Charge transfer with six strictly correlated electrons on 11 sites of a triangular lattice

A finite lattice model has six electrons, at most one per site. Along two unit vectors at 60°, the sites are A (2,0), B (1,1), C (2,1), D (3,1), E (4,1), F (1,2), G (2,2), H (3,2), J (0,3), K (1,3), L (1,4):

   A
  B C D E
   F G H
  J K
     L

The Coulomb pair energy 36/r is rounded to w = 36, 21, 18, 14, 12, 10, 10 at squared distances r² = 1, 3, 4, 7, 9, 12, 13. For 0 ≤ x ≤ 0.9 the mean occupations are ρ = A 0.8, B 0.8, C 0.4, D 0.3, E 0.8, F 0.7, G 0.2, H 0.9 − x, J 0.8, K 0.3, L x. A plan is a mixture of configurations (lists of occupied sites) with these means, and V(x) is the least mean repulsion of any plan.

The pair energies are
   B  C  D  E  F  G  H  J  K  L
A 36 36 21 14 21 18 14 14 14 10
B    36 18 12 36 21 14 21 18 12
C       36 18 36 36 21 18 21 14
D          36 21 36 36 14 18 14
E             14 21 36 10 14 12
F                36 18 36 36 18
G                   36 21 36 21
H                      14 21 18
J                         36 21
K                            36

Lower bounds. For a potential u on the sites, let c be the least of repulsion minus summed u over the 462 configurations. Averaging over a plan gives V(x) ≥ c + Σ u_i ρ_i(x), a line of slope u_L − u_H. Each u below is optimal at the stated x, and a configuration that attains c is in brackets.
1. At x = 0, u = (26, 46, 56, 49, 25, 66, 58, 38, 28, 36, 0) has c = 329 − 248 = 81 (ABDEFK) and Σuρ = 239.9 − 38x, so V ≥ 320.9 − 38x.
2. At x = 0.9, u = (18, 40, 45, 26, 0, 52, 29, 13, 19, 35, 0) has c = 329 − 171 = 158 (ABDEFK) and Σuρ = 151.8 − 13x, so V ≥ 309.8 − 13x.
3. Lines 1 and 2 cross at x ≈ 0.44, where u = (34, 56, 64, 37, 13, 65, 45, 26, 27, 35, 0) has c = 318 − 229 = 89 (ABCEJK) and Σuρ = 229.1 − 26x, so V ≥ 318.1 − 26x.
4. Lines 1 and 3 cross at x ≈ 0.23, where u = (26, 46, 56, 39, 15, 65, 47, 28, 27, 35, 0) has c = 329 − 226 = 103 (ABDEFK) and Σuρ = 215.9 − 28x, so V ≥ 318.9 − 28x.
5. Lines 2 and 3 cross at x ≈ 0.64, where u = (27, 49, 54, 34, 8, 60, 37, 21, 27, 35, 0) has c = 329 − 213 = 116 (ABDEFK) and Σuρ = 199.4 − 21x, so V ≥ 315.4 − 21x.
6. Lines 3 and 5 cross at x = 0.54, where u = (26, 48, 53, 34, 10, 62, 39, 23, 27, 35, 0) has c = 329 − 215 = 114 (ABDEFK) and Σuρ = 202.6 − 23x, so V ≥ 316.6 − 23x.

Upper bounds. At both ends, and wherever the highest line changes, a plan attains it:
x = 0: 0.2 ABDFHK + 0.2 ABEFHJ + 0.2 ACEFHJ + 0.1 ABDEGJ + 0.1 ABEGHJ + 0.1 BCEFHJ + 0.1 BCEHJK costs 0.2·342 + 0.2·310 + 0.2·320 + 0.1·313 + 0.1·302 + 0.1·340 + 0.1·310 = 320.9.
Lines 1 and 4, x = 2/10 = 0.2: 0.2 ABEFHJ + 0.2 ACEFHJ + 0.1 ABDEFK + 0.1 ABDFHJ + 0.1 ABDFHK + 0.1 ABEGJL + 0.1 BCEGJL + 0.1 BCEHJK costs 0.2·310 + 0.2·320 + 0.1·329 + 0.1·334 + 0.1·342 + 0.1·264 + 0.1·294 + 0.1·310 = 313.3.
Lines 4 and 3, x = 0.8/2 = 0.4: 0.2 ABEFHJ + 0.2 ACEFJL + 0.1 ABDEFK + 0.1 ABDFHJ + 0.1 ABDFHK + 0.1 ABEGJL + 0.1 BCEGJL + 0.1 BCEHJK costs 0.2·310 + 0.2·292 + 0.1·329 + 0.1·334 + 0.1·342 + 0.1·264 + 0.1·294 + 0.1·310 = 307.7.
Lines 3 and 6, x = 1.5/3 = 0.5: 0.2 ABEGJL + 0.2 ACEFJL + 0.1 ABDEFK + 0.1 ABDFHJ + 0.1 ABDFHK + 0.1 ABEFHJ + 0.1 BCEFJL + 0.1 BCEHJK costs 0.2·264 + 0.2·292 + 0.1·329 + 0.1·334 + 0.1·342 + 0.1·310 + 0.1·314 + 0.1·310 = 305.1.
Lines 6 and 5, x = 1.2/2 = 0.6: 0.2 ABEGJL + 0.2 ACEFJL + 0.1 ABDEFK + 0.1 ABDFHJ + 0.1 ABDFHK + 0.1 ABEFJL + 0.1 BCEFJL + 0.1 BCEHJK costs 0.2·264 + 0.2·292 + 0.1·329 + 0.1·334 + 0.1·342 + 0.1·287 + 0.1·314 + 0.1·310 = 302.8.
Lines 5 and 2, x = 5.6/8 = 0.7: 0.2 ABEGJL + 0.2 ACEFJL + 0.1 ABDEFK + 0.1 ABDFHK + 0.1 ABDFJL + 0.1 ABEFJL + 0.1 BCEFJL + 0.1 BCEHJK costs 0.2·264 + 0.2·292 + 0.1·329 + 0.1·342 + 0.1·313 + 0.1·287 + 0.1·314 + 0.1·310 = 300.7.
x = 0.9: 0.2 ABEGJL + 0.2 ACEFJL + 0.2 BCEFJL + 0.1 ABDEJK + 0.1 ABDFJL + 0.1 ABDFKL + 0.1 ABEFKL costs 0.2·264 + 0.2·292 + 0.2·314 + 0.1·296 + 0.1·313 + 0.1·329 + 0.1·303 = 298.1.
Mixing neighbouring plans attains it in between, so V is exact throughout. Its greatest sag below its end-to-end chord is 3.13, and relative to that the largest gap was 81% with 2 lines, 16% with 3 or 4 and 3.8% with 5.

At a kink two potentials are optimal, so their difference stops a combination of counts n from fluctuating:
x | slope | in every optimal plan
0.2 | −38 → −28 | 11n(G) + 10n(DEH) + n(FJK) = 22, and also n(DEGH) = 2
0.4 | −28 → −26 | 6n(B) + 5n(AC) + n(FJKL) = 13, and also n(BFJKL) = 3
0.5 | −26 → −23 | 3n(JKL) − 3n(G) − 5n(AB) − 8n(C) = −7
0.6 | −23 → −21 | 3n(ABC) + 2n(DJKL) = 10
0.7 | −21 → −13 | 8n(KL) − n(ABC) = 6
For any bias b between −38 and −28, V(x) − bx is least at x = 0.2.